Boundary terms in a cluster bound for the two-orbital Hubbard model on the triangular lattice at n = 1

Spin-½ electrons move on an infinite two-dimensional lattice. Each site i also has a second orbital, labelled i′. The bond vectors, in the lattice basis, are (1,0), (0,1), (1,1). Each site has six bonds.

  H = Σ_bonds [−t T_ij − t′ T_i′j′] + Σ_sites [U d_i + U₂ d_i′ + U′ n_i n_i′],

with T_ij = Σ_σ (c†_iσ c_jσ + h.c.), n_i = n_i↑ + n_i↓ and d_i = n_i↑ n_i↓. Here t = 1, t′ = 0.5, U = 4, U₂ = 4 and U′ = 4. There is n = 1 electron per site, and e is the ground-state energy per site.

Take the cluster 00 01 10, with sites numbered 1 to 3 in that order. Sites are named by position, so 10 is the site at (1,0). Which equalities between the means of equivalent operators raise its lower bound on e most, starting from equal weights?

Bounds are rounded outwards (lower ones down, upper ones up). Gaps and percentages come from the printed numbers.

Averaging a ground state over the lattice's symmetries keeps its energy and gives equivalent terms equal means. So if a cluster operator h has the same total coefficient, for each type of term, as one cell of H − μ Σ (n_i + n_i′), then e − μ = ⟨h⟩, which is at least the lowest level λ of h over all sectors of particle number and Sᶻ. Each bound has its own best μ, and a cluster's means refer to a mixture of the lowest states of h with the right density. The cluster has the bonds 12 13. Equal weights give
  h = −1.5(T_12 + T_13) − 0.75(T_1′2′ + T_1′3′) + (4/3)(d_1 + d_1′ + d_2 + d_2′ + d_3 + d_3′) + (4/3)(n_1 n_1′ + n_2 n_2′ + n_3 n_3′) − μ[(1/3)(n_1 + n_1′ + n_2 + n_2′ + n_3 + n_3′)],
and e ≥ −4.0587 at μ ≈ 0.00. The largest sector has 400 states. Some of the means that should agree are (uncertified)
  d_1 0.177, d_2 0.054;
  n_1 n_1′ 0.278, n_2 n_2′ 0.106;
  n_1 0.893, n_2 0.553;
  n_1′ 0.373, n_2′ 0.314.

Upper bounds come from trial states. Uncorrelated sites, filled at random so as to minimize just the on-site terms, have energy 0. A Hartree–Fock state with no appreciable local spins and about equal densities on all sites gives e ≤ −1.3056. Separate strips holding 11/15 of the bonds, in matrix-product states of bond dimension 120, give e ≤ −1.1617. A gap is the distance from a lower bound to −1.3056, relative to the energy 1.3056 gained over the uncorrelated sites.

If operators F and G are equivalent in the lattice, a multiple of F − G may be added to h, and the best one forces ⟨F⟩ = ⟨G⟩. Below, operators are averaged over the permutations generated by (2 3). We write X_ij = Σ_σ (c†_iσ c_jσ + h.c.) n_i,−σ. For the five types of operator whose means disagree most, among simple ones on up to three orbitals, imposing just the most violated relation gives
  n_1 − n_2, with mean 0.340: e ≥ −3.9345;
  X_12 − X_21, with mean 0.265: e ≥ −3.9547;
  n_1 T_1′2′ − n_2 T_1′2′, with mean 0.262: e ≥ −3.9020;
  n_1 n_1′ − n_2 n_2′, with mean 0.172: e ≥ −3.9851;
  n_1′ T_12 − n_2′ T_12, with mean 0.145: e ≥ −4.0457.
Each step below makes such trials and keeps the best, reoptimizing all coefficients. An arrow is a translation, and ~ another symmetry.
step | F | G | their sites | ⟨F⟩, ⟨G⟩ before | both after | lower bound | its rise as a share of the starting gap
1 | n_1 T_1′2′ | n_2 T_1′2′ | 00 01 ~ 01 00 | 0.573, 0.311 | 0.420 | −3.9020 | 5.7%
2 | d_1 | d_2 | 00 → 01 | 0.108, 0.065 | 0.084 | −3.8810 | 0.8%
3 | n_1 n_1′ | n_2 n_2′ | 00 → 01 | 0.214, 0.141 | 0.157 | −3.8611 | 0.7%
4 | n_2′ T_12 | n_1′ T_12 | 01 00 ~ 00 01 | 0.398, 0.393 | 0.398 | −3.8602 | 0.03%
5 | n_1 | n_2 | 00 → 01 | 0.669, 0.666 | 0.667 | −3.8600 | 0.01%

Steps 1 and 4 bring in operators that h did not contain. Rounded to three decimals, the final certificate, at μ = −0.086, adds to h
  0.218(n_1 T_1′2′ − n_2 T_1′2′) + 1.276(d_1 − d_2) + 1.41(n_1 n_1′ − n_2 n_2′) + 0.325(n_2′ T_12 − n_1′ T_12) + 0.066(n_1 − n_2).
With 0, 1, 2, … electrons the lowest levels are about 0.00, −2.08, −3.61, −3.774, −3.68, −3.16, −2.33, −0.71, 1.58, 4.98, 8.69, 15.50, 24.34. The proved minimum gives e ≥ −3.7740 − 0.086 = −3.8600.

Optimizing the weights of H's terms imposes 5 relations and gives −3.8601. Whole families (on any orbitals, primed or not), with S_i the spin at i, P_ij = c†_i↑ c†_i↓ c_j↓ c_j↑ + h.c., Y_ij = Σ_σ (c†_iσ c_jσ + h.c.)(n_i,−σ − n_j,−σ)², S_ij = ½ c†_i σ c_j + h.c. (σ being the Pauli matrices) and R_kij = c†_k↑ c†_k↓ (c_i↓ c_j↑ + c_j↓ c_i↑) + h.c., add to that:
family | more relations | lower bound | share of that gap closed
+ the families on up to two orbitals together | 23 | −3.8600 | 0.004%
+ the families on up to three orbitals together | 61 | −3.8600 | 0.004%
The families n_i d_j, n_k T_ij, X_ij, n_k n_i n_j, n_k S_i·S_j, T_ij, n_i n_j, S_i·S_j, P_ij, Y_ij, d_i d_j, S_k·S_ij, R_kij, d_k T_ij and d_k S_i·S_j, with 61 relations in all, gain next to nothing alone and have no row. The last row took 0.1 s from a warm start, and the five chosen relations reach 100% of its gain over their starting point.

The gap 2.5544 of the best bound splits among the terms of H by the difference of their uncertified means:
term | coefficient per site | mean in the bound | in the best trial state | part of the gap
d_i | 4 | 0.087 | 0.103 | 0.064
d_i′ | 4 | 0.000 | 0.032 | 0.128
n_i n_i′ | 4 | 0.158 | 0.229 | 0.284
T_ij | −3 | 1.293 | 0.668 | 1.875
T_i′j′ | −1.5 | 0.641 | 0.506 | 0.203

Result: −3.8600 ≤ e ≤ −1.3056, a gap of 196%. The lower bound comes from step 5, as worked above.